Lowest level of a polyomino of 18 squares with repulsive, free and hard walls

· · · · A ·
· B C D E F
· G H I J K
L M N O · ·
P Q · R · ·

In the union of these 18 unit squares, a particle has the energy ∫|∇ψ|² + ∮αψ², so that ∂ψ/∂n + αψ = 0 on the boundary. Here α = ∞ (hard, ψ = 0) along the bottom of N and the bottom of JK; α = 0 (free, or Neumann) along the bottom of PQ, the top of BCD and the left of A; and α = 2 on every other wall. Bound the lowest eigenvalue λ, in the continuum. Which shared edges matter most to the lower bound?

Bounds are rounded outwards (lower ones down, upper ones up). Gaps and losses come from the printed bounds.

Along a straight run of squares, the energy per unit probability is at least the lowest level of an interval with the same length and end coefficients.

direction | runs | length | α at the ends | level ≥
along x | A | 1 | 0, 2 | 1.159
along x | BCDEF, GHIJK | 5 | 2, 2 | 0.276
along x | LMNO | 4 | 2, 2 | 0.399
along x | PQ | 2 | 2, 2 | 1.159
along x | R | 1 | 2, 2 | 2.960
along y | AEJ | 3 | 2, ∞ | 0.819
along y | BGMQ | 4 | 0, 0 | 0
along y | CHN | 3 | 0, ∞ | 0.274
along y | DIOR | 4 | 0, 2 | 0.122
along y | FK | 2 | 2, ∞ | 1.651
along y | LP | 2 | 0, 2 | 0.399

No square's two runs are cheaper than B's, so slicing gives λ ≥ 0.276.

From above, try a piecewise bilinear ψ with these corner values:

 ·  ·  ·  ·  3  2  ·
 ·  7 17 19 11  4  1
 ·  6 15 16 11  5  1
 0  3  9  9  0  0  0
 1  3  0  0  1  ·  ·
 1  2  1  0  0  ·  ·

Summed over A to R, ∫|∇ψ|² = (282 + 556 + 52 + 276 + 256 + 76 + 468 + 256 + 796 + 474 + 94 + 40 + 216 + 486 + 292 + 16 + 28 + 4)/6 = 778 and ∫ψ² = (1032 + 4834 + 10126 + 7446 + 2290 + 310 + 2682 + 5530 + 3310 + 804 + 124 + 130 + 594 + 972 + 346 + 118 + 94 + 4)/36 = 6791/6. The integral of ψ² is 278/3 where α = 2. So λ ≤ 5780/6791 ≤ 0.8512.

Hersch's method gives each shared edge its own number p, and adds p∫ψ² over that edge to the energy on one side and −p∫ψ² on the other, which changes nothing in total. Each square then separates into intervals with these Robin coefficients at their ends (α at walls), and λ is at least the lowest square's level. The table gives each interval's two coefficients and its ground state, with rounded constants and coordinates measured within the square, and adds up the exact levels, each rounded down.

square | x ends: ground state | y ends: ground state | level ≥
A | (0, 2): cos(1.08x) | (−0.87, 2): sinh(0.668(1−y) + 0.35) | 1.159 − 0.447 = 0.712
B | (2, −0.4): sin(0.718x + 0.34) | (0.22, 0): cos(0.453(1−y)) | 0.515 + 0.204 = 0.719
C | (0.4, 0.12): cos(0.694x − 0.52) | (0.26, 0): cos(0.489(1−y)) | 0.481 + 0.238 = 0.719
D | (−0.12, 0.73): cos(0.657x + 0.18) | (0.31, 0): cos(0.530(1−y)) | 0.431 + 0.280 = 0.711
E | (−0.73, 1.12): sinh(0.616(1−x) + 0.62) | (0.39, 0.87): cos(1.05y − 0.36) | −0.380 + 1.099 = 0.719
F | (−1.12, 2): sinh(1.03(1−x) + 0.57) | (0.51, 2): cos(1.34y − 0.36) | −1.068 + 1.802 = 0.734
G | (2, −0.36): sin(0.766x + 0.37) | (0.46, −0.22): cos(0.358y − 0.91) | 0.586 + 0.128 = 0.714
H | (0.36, 0.18): cos(0.714x − 0.47) | (0.67, −0.26): cos(0.455y − 0.97) | 0.509 + 0.207 = 0.716
I | (−0.18, 0.95): cos(0.688x + 0.26) | (0.86, −0.31): sin(0.489y + 0.52) | 0.473 + 0.238 = 0.711
J | (−0.95, 0.94): cosh(0.952(1−x) + 2.5) | (∞, −0.39): sin(1.27y) | −0.906 + 1.622 = 0.716
K | (−0.94, 2): sinh(0.782(1−x) + 0.41) | (∞, −0.51): sin(1.15y) | −0.613 + 1.333 = 0.720
L | (2, −0.94): sinh(0.782x + 0.41) | (0.13, 2): sin(1.16(1−y) + 0.52) | −0.613 + 1.340 = 0.727
M | (0.94, 0.13): cos(0.930x − 0.79) | (0.58, −0.46): sinh(0.376y + 0.77) | 0.864 − 0.142 = 0.722
N | (−0.13, −0.07): cosh(0.452(1−x) − 0.16) | (∞, −0.67): sin(0.963y) | −0.205 + 0.927 = 0.722
O | (0.07, 2): sin(1.12(1−x) + 0.51) | (1.52, −0.86): sinh(0.731y + 0.52) | 1.258 − 0.534 = 0.724
P | (2, −0.2): sin(0.925x + 0.43) | (0, −0.13): cosh(0.369y) | 0.855 − 0.136 = 0.719
Q | (0.2, 2): sin(1.20(1−x) + 0.54) | (0, −0.58): cosh(0.843y) | 1.432 − 0.712 = 0.720
R | (2, 2): cos(1.72x − 0.86) | (2, −1.52): sinh(1.50y + 0.97) | 2.960 − 2.246 = 0.714

Hence λ ≥ 0.711, set by D and I. Subdividing tightens this. Each row below uses the optimal p on its grid for the lower bound, and Rayleigh–Ritz with piecewise biquadratic functions for the upper one. Graded parts grow as 1:3:5:… from both ends.

parts per side | numbers p | functions | lower | upper | gap/upper | time
1 | 24 | 89 | 0.717 | 0.778 | 7.8% | 9 ms
2 equal | 120 | 323 | 0.733 | 0.770 | 4.8% | 20 ms
4 graded | 528 | 1223 | 0.746 | 0.763 | 2.2% | 50 ms
8 graded | 2208 | 4751 | 0.7529 | 0.7595 | 0.87% | 0.2 s
16 graded | 9024 | 18719 | 0.7558 | 0.7585 | 0.36% | 1.1 s

The undivided squares give 0.7176 with optimal p. Here one edge at a time is held at p = 0, a plain Neumann cut, and the others are re-optimized.

edge | size of its best p | λ ≥ | loss
D–E | 0.73 | 0.6114 | 0.1062
B–C | 0.40 | 0.6505 | 0.0671
I–J | 0.95 | 0.6619 | 0.0557
A–E | 0.87 | 0.6636 | 0.0540
I–O | 0.86 | 0.6680 | 0.0496
H–N | 0.67 | 0.6704 | 0.0472
E–F | 1.13 | 0.6832 | 0.0344
D–I | 0.31 | 0.6959 | 0.0217
L–M | 0.94 | 0.6967 | 0.0209
G–H | 0.36 | 0.6969 | 0.0207
C–H | 0.25 | 0.6977 | 0.0199
O–R | 1.52 | 0.6992 | 0.0184
G–M | 0.47 | 0.7025 | 0.0151
E–J | 0.39 | 0.7067 | 0.0109

No other edge costs more than the last row. The largest p, 1.52 at O–R, isn't the most needed: its two squares hold 1.7% of the best trial state, and those of D–E hold 24%.